Free energy of the Potts lattice gas on the simple cubic lattice

The infinite simple cubic lattice has a site at each integer (x,y,z). Bonds join sites that differ by (1,0,0), (0,1,0) or (0,0,1). Each site is empty (0, with n = 0) or holds a particle a, b or c (n = 1). sᵢⱼ is 1 for two particles of the same species and otherwise 0. The Boltzmann weight has a factor (3/5)^sᵢⱼ for each bond. Z sums these weights on a box of N sites with free boundaries. Bound p = lim (ln Z)/N, which is −βf per site.

Bounds are rounded outwards (lower ones down, upper ones up). Gaps and percentages come from the printed numbers.

Give the states 0, a, b, c independent probabilities (3/8, 5/24, 5/24, 5/24) on every site. By Gibbs–Bogoliubov, p is at least any state's entropy plus its mean log weight, here 1.3482 + (25/64) ln(3/5), so p ≥ 1.1486.

Order the sites by z, then y, then x, and write the weight as a product of one factor W per site, which depends on that site and on a few earlier ones, its shield. Summing over the last site turns its W into a number R(shield), and so on backwards, so each site multiplies Z by between min R and max R. Moving a positive factor from some sites in one W to their translates in another leaves p unchanged, and can make R more even. Site 0 is the origin, and its shield is the first k of 1, 2, … = (−1,0,0), (0,−1,0), (0,0,−1), (1,−1,0), (0,1,−1), (1,0,−1), (1,1,−1), (2,−1,0). Shield states are listed up to permuting the species.

With nothing moved, only the sites that interact with site 0 matter.
W = (3/5)^(s₀₁ + s₀₂ + s₀₃), so R(000) = 4, R(00a) = R(0a0) = R(a00) = 18/5, R(0aa) = R(a0a) = R(aa0) = 84/25, R(0ab) = R(a0b) = R(ab0) = 16/5, R(aaa) = 402/125, R(aab) = R(aba) = R(abb) = 74/25, R(abc) = 1 + 3×3/5 = 14/5.
Hence 14/5 ≤ e^p ≤ 4, and 1.029 ≤ p ≤ 1.387.

At k = 3, move factors from 1 to 0; 2 to 0 and 3 to 0.
W = (3/5)^(s₀₁ + s₀₂ + s₀₃) · (9/10)^(3n₀ − n₁ − n₂ − n₃), so R(000) = 3.187, R(00a) = R(0a0) = R(a00) = 3.217, R(0aa) = R(a0a) = R(aa0) = 3.359, R(0ab) = R(a0b) = R(ab0) = 3.215, R(aaa) = 1.372 + 0.216 + 2 = 3.588, R(aab) = R(aba) = R(abb) = 3.332, R(abc) = 1.372 + 3×0.600 = 3.172.
Hence, rounding outwards, 3.171 ≤ e^p ≤ 3.588, and 1.154 ≤ p ≤ 1.278.

At k = 4, move factors from 1 to 0; 2 to 0; 3 to 0 and 1,2 to 0,4.
W = (3/5)^(s₀₁ + s₀₂ + s₀₃) · (9/10)^(3n₀ − n₁ − n₂ − n₃) · (20/19)^(s₀₄ − s₁₂). The 51 sums run from R(aab0) = 1.303 + 0.342 + 0.570 + 0.950 = 3.165 to R(aaab) = 1.303 + 0.205 + 1 + 0.950 = 3.458.
Hence, rounding outwards, 3.165 ≤ e^p ≤ 3.459, and 1.152 ≤ p ≤ 1.241.

Next, arbitrary moved factors are optimized for each side separately, the lower one by a local search. The upper bound is then the Markov entropy decomposition, which replaces the entropy per site by that of a site given its shield. Gaps are relative to Δ = p − 1.0990, the gain over uniformly random states, which is 0.0830 at the midpoint of the best bounds.
k | shield states | p ≥ | p ≤ | gap/Δ | time
3 | 15 | 1.156 | 1.237 | 98% | 0.2 s
4 | 51 | 1.166 | 1.207 | 49% | 0.2 s
5 | 187 | 1.171 | 1.205 | 41% | 0.4 s
6 | 715 | 1.1774 | 1.1875 | 12% | 0.6 s
7 | 2,795 | 1.1776 | 1.1867 | 11% | 6 s
8 | 11,051 | 1.1776 | 1.1863 | 10% | 39 s

Adding (1,0,−1) at k = 6 divides the gap by 3.4, while adding (2,−1,0) at k = 8 removes 4.4% of it. The Bethe approximation, 1.1824, is not excluded by the bounds. At k = 5, the upper bound is 1.387 with nothing moved, 1.237 with one-site factors and 1.205 with pairs, as with all factors.

The local distribution that attains the k = 8 upper bound has, uncertified, ⟨sᵢⱼ⟩ = 0.085 and ⟨nᵢ⟩ = 0.639, against 0.130 and 0.625 in the product state. With an added weight w^(nᵢ) for each site, the bounds on p are these.
w | product state ≥ | k = 5 ≥ | k = 5 ≤
4/5 | 1.016 | 1.036 | 1.065
7/8 | 1.068 | 1.089 | 1.120
10/11 | 1.091 | 1.112 | 1.144
1 | 1.148 | 1.171 | 1.205
11/10 | 1.208 | 1.231 | 1.267
8/7 | 1.232 | 1.256 | 1.293
5/4 | 1.290 | 1.315 | 1.354